Ground-state bootstrap of a circuit of four Josephson junctions on three islands

Superconducting islands 1, 2 and 3 and the ground, 0, are joined by the junctions 1–0 (area 0.5), 1–3, 2–0 and 3–0. A junction of the default area, 1, has capacitance C and Josephson energy 0.5, in units of e²/2C. A further capacitance C joins 1–2. H = 4nᵀc⁻¹n + V, where c is the capacitance matrix in units of C, nⱼ = −i ∂/∂φⱼ counts Cooper pairs, with no cut-off, and
  V = −0.25 cos φ₁ − 0.5 cos φ₂ − 0.5 cos φ₃ − 0.5 cos(φ₁ − φ₃).
Bound the ground energy E₀ on both sides.

Bounds, including derived ones, are rounded outwards (lower ones down, upper ones up). Gaps and growth factors come from the printed numbers.

Here c = [2.5, −1, −1; −1, 2, 0; −1, 0, 2], so the charging energy is (8n₁² + 8n₁n₂ + 8n₁n₃ + 8n₂² + 4n₂n₃ + 8n₃²)/3. The ground state is invariant under (φ₁, φ₂, φ₃) → (−φ₁, −φ₂, −φ₃). For an angle θ, write i[H, θ] = 2κm with [θ, m] = i, and V′ = i[m, V]. The stationarity of m sin tθ is the recursion 2κt⟨m cos tθ m⟩ = ⟨V′ sin tθ⟩ − ½κt³⟨cos tθ⟩. For instance, at t = 1:
  θ = φ₁: κ = 8/3, m = n₁ + 0.5n₂ + 0.5n₃, V′ = 0.25 sin φ₁ + 0.25 sin φ₂ + 0.25 sin φ₃ + 0.25 sin(φ₁ − φ₃)
    ⟨m cos θ m⟩ = (3 − 32⟨cos φ₁⟩ + 3⟨cos φ₃⟩ − 3⟨cos 2φ₁⟩ − 3⟨cos(φ₁ + φ₂)⟩ − 3⟨cos(φ₁ + φ₃)⟩ + 3⟨cos(φ₁ − φ₃)⟩ + 3⟨cos(φ₁ − φ₂)⟩ − 3⟨cos(2φ₁ − φ₃)⟩)/128
  θ = φ₁ − φ₃: κ = 8/3, m = 0.5n₁ + 0.25n₂ − 0.5n₃, V′ = 0.125 sin φ₁ + 0.125 sin φ₂ − 0.25 sin φ₃ + 0.5 sin(φ₁ − φ₃)
    ⟨m cos θ m⟩ = (12 + 6⟨cos φ₁⟩ + 3⟨cos φ₃⟩ − 64⟨cos(φ₁ − φ₃)⟩ − 3⟨cos(2φ₁ − φ₃)⟩ − 3⟨cos(φ₁ + φ₂ − φ₃)⟩ − 6⟨cos(φ₁ − 2φ₃)⟩ + 3⟨cos(φ₁ − φ₂ − φ₃)⟩ − 12⟨cos(2φ₁ − 2φ₃)⟩)/256

For a real periodic F, H is the local energy ε = (H exp F)/exp F plus a positive form in the operators ∂ⱼ − ∂ⱼF. Take
  F = 0.09 cos φ₁ + 0.16 cos φ₂ + 0.18 cos φ₃ + 0.18 cos(φ₁ − φ₃)
  ∂₁F = −0.09 sin φ₁ − 0.18 sin(φ₁ − φ₃)
  ∂₂F = −0.16 sin φ₂
  ∂₃F = −0.18 sin φ₃ + 0.18 sin(φ₁ − φ₃)
  ε = (−985 − 399 cos φ₁ − 550 cos φ₂ − 312 cos φ₃ + 81 cos 2φ₁ + 144 cos(φ₁ + φ₂) + 162 cos(φ₁ + φ₃) − 312 cos(φ₁ − φ₃) − 144 cos(φ₁ − φ₂) + 256 cos 2φ₂ + 144 cos(φ₂ + φ₃) − 144 cos(φ₂ − φ₃) + 324 cos 2φ₃ + 162 cos(2φ₁ − φ₃) + 144 cos(φ₁ + φ₂ − φ₃) + 324 cos(φ₁ − 2φ₃) − 144 cos(φ₁ − φ₂ − φ₃) + 324 cos(2φ₁ − 2φ₃))/7500
A sum of squares proves ε ≥ −0.37, so E₀ ≥ −0.37.

At level L, an operator O combines products of up to L of V's exponentials, and of up to L − 1 with one nⱼ. Every state has ⟨O†O⟩ ≥ 0, and the ground state is stationary and has ⟨O†[H, O]⟩ ≥ 0 too. The least and greatest ⟨H⟩ that they allow bound E₀, by exactly checked semidefinite duals. The gap is from the lower bound to the best trial energy, relative to the energy gained from V, −E₀ ≈ 0.164.

L | operators | lower, from ⟨O†O⟩ alone | lower | upper | gap | seconds
1 | 12 | −0.318 | −0.190 | none | 0.16 | 0.1
2 | 62 | −0.1658 | −0.163712 | 1.804 | 4.9×10⁻⁴ | 7

Trial states give E₀ ≤ −0.114 (a product state) and E₀ ≤ −0.163632 (all |nⱼ| ≤ 9). The bootstrap's upper bound can't pass about 0.57, the ground energy with n shifted by (0, 0.5, 0.5), whose commutators are the same. With constraints left out at level 2:

restriction | lower | distance from the best trial energy grows by
no exponential multiplies an nⱼ | −0.1664 | ×35
no product of two exponentials | −0.1679 | ×53
no new operator uses φ₁ − φ₃ | −0.1690 | ×67
no new operator uses φ₂ | −0.1684 | ×60
no new operator uses φ₃ | −0.1690 | ×67

The constraints bound other means too. The last two columns are uncertified.

mean of | certified at level 2, with ⟨H⟩ ≤ the trial energy | an optimum of ⟨O†O⟩ ≥ 0 at level 1 | product state
cos φ₁ | [0.1426, 0.1470] | 0.29 | 0.13
cos(φ₁ − φ₃) | [0.2062, 0.2103] | 0.36 | 0.027
cos φ₂ | [0.1824, 0.1861] | 0.32 | 0.18
cos φ₃ | [0.2062, 0.2103] | 0.36 | 0.20
n₁² | [0.0275, 0.0287] | 0.049 | 0.0085
n₁n₂ | [−0.00065, −0.00040] | −0.0088 | 0 within 10⁻⁴
n₃² | [0.0392, 0.0405] | 0.061 | 0.021

O = −sin φ₁ + 0.3 sin φ₂ − 0.6 sin φ₃ − 0.6 sin(φ₁ − φ₃) has zero mean, ⟨O[H, O]⟩ ≤ 2.681 and ⟨O²⟩ ≥ 1.067, so E₁ − E₀ ≤ 2.513 (diagonalization gives 2.306). With a flux phase of π on junction 1–3 instead, level 2 and a trial state put E₀ in [−0.13876, −0.13872], higher by at least 0.0248. Second-order perturbation theory gives −0.1523, which is provably too high.